A particle in a floor plan of seven rectangles

· A B ·
C D E F
G · · ·

The columns are 2, 1, 1 and 1 wide, and the rows, from the top, 1, 2 and 3 high. Bound the lowest eigenvalue λ of the continuum −∇² in the lettered region, with ψ = 0 on its walls. Which shared edges matter most to the lower bound?

Bounds are rounded outwards (lower ones down, upper ones up). Gaps, losses and percentages come from the printed bounds.

Enlarging the region lowers λ, so the enclosing 5×6 box gives λ ≥ π²(1/25 + 1/36) ≥ 0.6689. Rounding it into a disc of the same area 18 also lowers it (Faber–Krahn), so λ ≥ 2.4048²π/18 ≥ 1.009. Along a wall-to-wall chord of length ℓ, the kinetic energy is at least π²/ℓ² per unit probability. Summed over the axis-parallel chords through a point, 1/ℓ² is 1/25 + 1/25 = 2/25 in C; 1/25 + 1/9 = 34/225 in D and E; 1/25 + 1/4 = 29/100 in F and G; 1/9 + 1/4 = 13/36 in A and B. So λ ≥ 2π²/25 ≥ 0.7895.

The inscribed 5×2 rectangle CDEF gives λ ≤ 29π²/100 ≤ 2.863. A better trial state mixes the normalized ground states of three rectangles, each extended by zero: u₁ on CDEF (5×2, level 2.863), u₂ on CG (2×5, level 2.863) and u₃ on ABDE (2×3, level 3.565). Where they overlap, (∫uᵢuⱼ, ∫∇uᵢ·∇uⱼ) is (0.207, 0.165) for u₁u₂; (0.597, 0.892) for u₁u₃. These are rounded to the safe side, and ψ = 10u₁ + 7u₂ + 5u₃ has ∫ψ² ≥ 262.68 and ∫|∇ψ|² ≤ 628.012, so λ ≤ 2.391.

Hersch's method gives each shared edge its own number p, and adds p∫ψ² over that edge to the energy on one side and −p∫ψ² on the other, which changes nothing in total. Each rectangle then separates into intervals with these Robin coefficients at their ends (∞ at walls), and λ is at least the lowest rectangle's level. The table gives each interval's two coefficients and its ground state, with rounded constants and coordinates measured within the rectangle, and adds up the exact levels, each rounded down.

rectangle | x ends: ground state | y ends: ground state | level ≥
A | (∞, 0.3): sin(1.74x) | (−1.4, ∞): sinh(1.14(1−y)) | 3.032 − 1.301 = 1.731
B | (−0.3, ∞): sin(1.35(1−x)) | (−1, ∞): (1−y) | 1.829
C | (∞, −0.1): sin(0.716x) | (0.8, ∞): sin(1.10(2−y)) | 0.512 + 1.209 = 1.721
D | (0.1, 0.3): cos(0.615x − 0.16) | (∞, 1.4): sin(1.21y) | 0.378 + 1.473 = 1.851
E | (−0.3, 1.2): sin(0.642(1−x) + 0.49) | (∞, 1): sin(1.14y) | 0.412 + 1.309 = 1.721
F | (−1.2, ∞): sinh(0.790(1−x)) | (∞, ∞): sin(πy/2) | −0.625 + 2.467 = 1.842
G | (∞, ∞): sin(πx/2) | (∞, −0.8): sinh(0.786y) | 2.467 − 0.618 = 1.849

Hence λ ≥ 1.721, set by C and E. Subdividing tightens this. Each row below uses the optimal p on its grid for the lower bound, and Rayleigh–Ritz with piecewise biquadratic functions for the upper one. Graded parts grow as 1:3:5:… from both ends.

parts per side | numbers p | functions | lower | upper | gap/upper | time
1 | 7 | 15 | 1.782 | 2.102 | 15% | 5 ms
2 equal | 42 | 85 | 1.897 | 2.070 | 8.4% | 9 ms
4 equal | 196 | 393 | 1.971 | 2.053 | 4.0% | 20 ms
8 equal | 840 | 1681 | 2.010 | 2.047 | 1.8% | 70 ms
8 graded | 840 | 1681 | 2.024 | 2.044 | 0.98% | 80 ms
16 graded | 3472 | 6945 | 2.0372 | 2.0425 | 0.26% | 0.4 s

The certificate's 1.721 closes 69% of the gap between Faber–Krahn's 1.009 and the upper bound 2.0425.

The undivided rectangles give 1.782 with optimal p. Here one edge at a time is held at p = 0, a plain Neumann cut, and the others are re-optimized.

edge | size of its best p | λ ≥ | loss
A–D | 1.37 | 1.506 | 0.276
C–G | 0.84 | 1.511 | 0.271
E–F | 1.22 | 1.559 | 0.223
B–E | 1.03 | 1.651 | 0.131
D–E | 0.28 | 1.713 | 0.069
C–D | 0.06 | 1.745 | 0.037
A–B | 0.28 | 1.777 | 0.005